Four bosons in a row of four wells, in one dimension

Four bosons (ħ = m = 1) move in the continuum on the whole line, in the potential v(x) = −5.5 exp(−(x + 3)²) − 5 exp(−(x + 1)²) − 5.5 exp(−(x − 1)²) − 6 exp(−(x − 3)²). They have the Rydberg-dressed repulsion w(r) = 0.5/[1 + (r/2)⁶]. E is the lowest level, and E′ the second level.

Bounds, including those on v and orbital energies, are rounded outwards (lower ones down, upper ones up). Gaps come from the printed numbers.

Cutting the line at ±7 with Neumann conditions can only lower E, and v ≥ −0.001 outside. With one, two, three or four particles out there, their repulsion dropped and the rest bounded as below, the energy is at least −13.933 − 0.001 = −13.934, −9.512 − 2 × 0.001 = −9.514, −4.941 − 3 × 0.001 = −4.944 or −4 × 0.001 = −0.004. So a lower bound for |x| < 7 holds on the whole line, up to −13.934.

Inside the cuts, orbitals 1 to 4 have energies of at least −4.941, −4.562, −4.401, −3.932. Dropping w gives E ≥ −4 × 4.941 = −19.764.

A preliminary trial state gives E ≤ −18.09. Bazley's inequality w ≥ P[P(w + c)⁻¹P]⁻¹P − c holds for any projection P and shift c > 0. If P keeps the orbital products with energy under the cutoff −18.09 + 6c, all others stay at or above −18.09, and a finite matrix gives the bound. Projected singly, the pairs in the orbitals (1,1,1,1), even or odd under exchange, would trade means for harmonic means:
pair | number | ⟨w⟩ | 1/⟨1/(w + 0.15)⟩ − 0.15
(1,1) even | 6 | 0.415 | 0.349
First order is about −19.764 + 6 × 0.415 ≈ −17.274. The cutoff −17.19 keeps 29 states and gives −18.126. The best trial state's main configurations in the first eight orbitals have these uncertified weights.
orbitals | energy | in that matrix's lowest state | in the best trial state
(1,1,1,2) | −3 × 4.941 − 4.562 = −19.385 | 0.4039 | 0.4090
(1,1,1,3) | −3 × 4.941 − 4.401 = −19.224 | 0.3310 | 0.3321
(1,1,2,3) | −2 × 4.941 − 4.562 − 4.401 = −18.845 | 0.0908 | 0.0883
(1,1,2,2) | −2 × 4.941 − 2 × 4.562 = −19.006 | 0.0712 | 0.0677
(1,1,1,1) | −4 × 4.941 = −19.764 | 0.0363 | 0.0363
(1,2,2,2) | −4.941 − 3 × 4.562 = −18.627 | 0.0327 | 0.0326
(1,1,1,4) | −3 × 4.941 − 3.932 = −18.755 | 0.0091 | 0.0094
all others | – | 0.0250 | 0.0246

Rayleigh–Ritz with walls at ±7 gives upper bounds, and gaps are relative to w's effect, 1.67.
c | cutoff | Neumann states | lower | upper | gap | time
0.15 | −17.19 | 29 | −18.126 | −18.088 | 2.3% | 40 ms
0.5 | −15.09 | 81 | −18.1000 | −18.0940 | 0.36% | 50 ms
1 | −12.09 | 280 | −18.09560 | −18.09475 | 0.051% | 80 ms
2 | −6.09 | 1477 | −18.094942 | −18.094843 | 0.0059% | 1.9 s
So −18.094942 ≤ E ≤ −18.094843. The trial state has ⟨Σw⟩ ≈ 1.11 and largest natural occupations 3.303, 0.606, 0.087, 0.004, with 0.845, 0.540, 1.049 and 1.566 particles nearest to x = −3, −1, 1 and 3.

The same method encloses the other states.
state | bound without w (inside the cuts) | main orbitals and weight | lower | upper | minus E
second level | −19.385 | (1,1,2,3), 36% | −17.859654 | −17.859575 | [0.235189, 0.235367]
third level | −19.224 | (1,1,1,1), 38% | −17.57718 | −17.57695 | [0.517663, 0.517992]

Other repulsions give:
w | E | E′ − E
0.05/[1 + (r/2)⁶] | [−19.51543, −19.51541] | [0.31333, 0.31337]
0.125/[1 + (r/2)⁶] | [−19.16577, −19.16573] | [0.19791, 0.19798]
0.25/[1 + (r/2)⁶] | [−18.70944, −18.70937] | [0.18418, 0.18433]
0.75/[1 + (r/2)⁶] | [−17.5776, −17.5762] | [0.2498, 0.2526]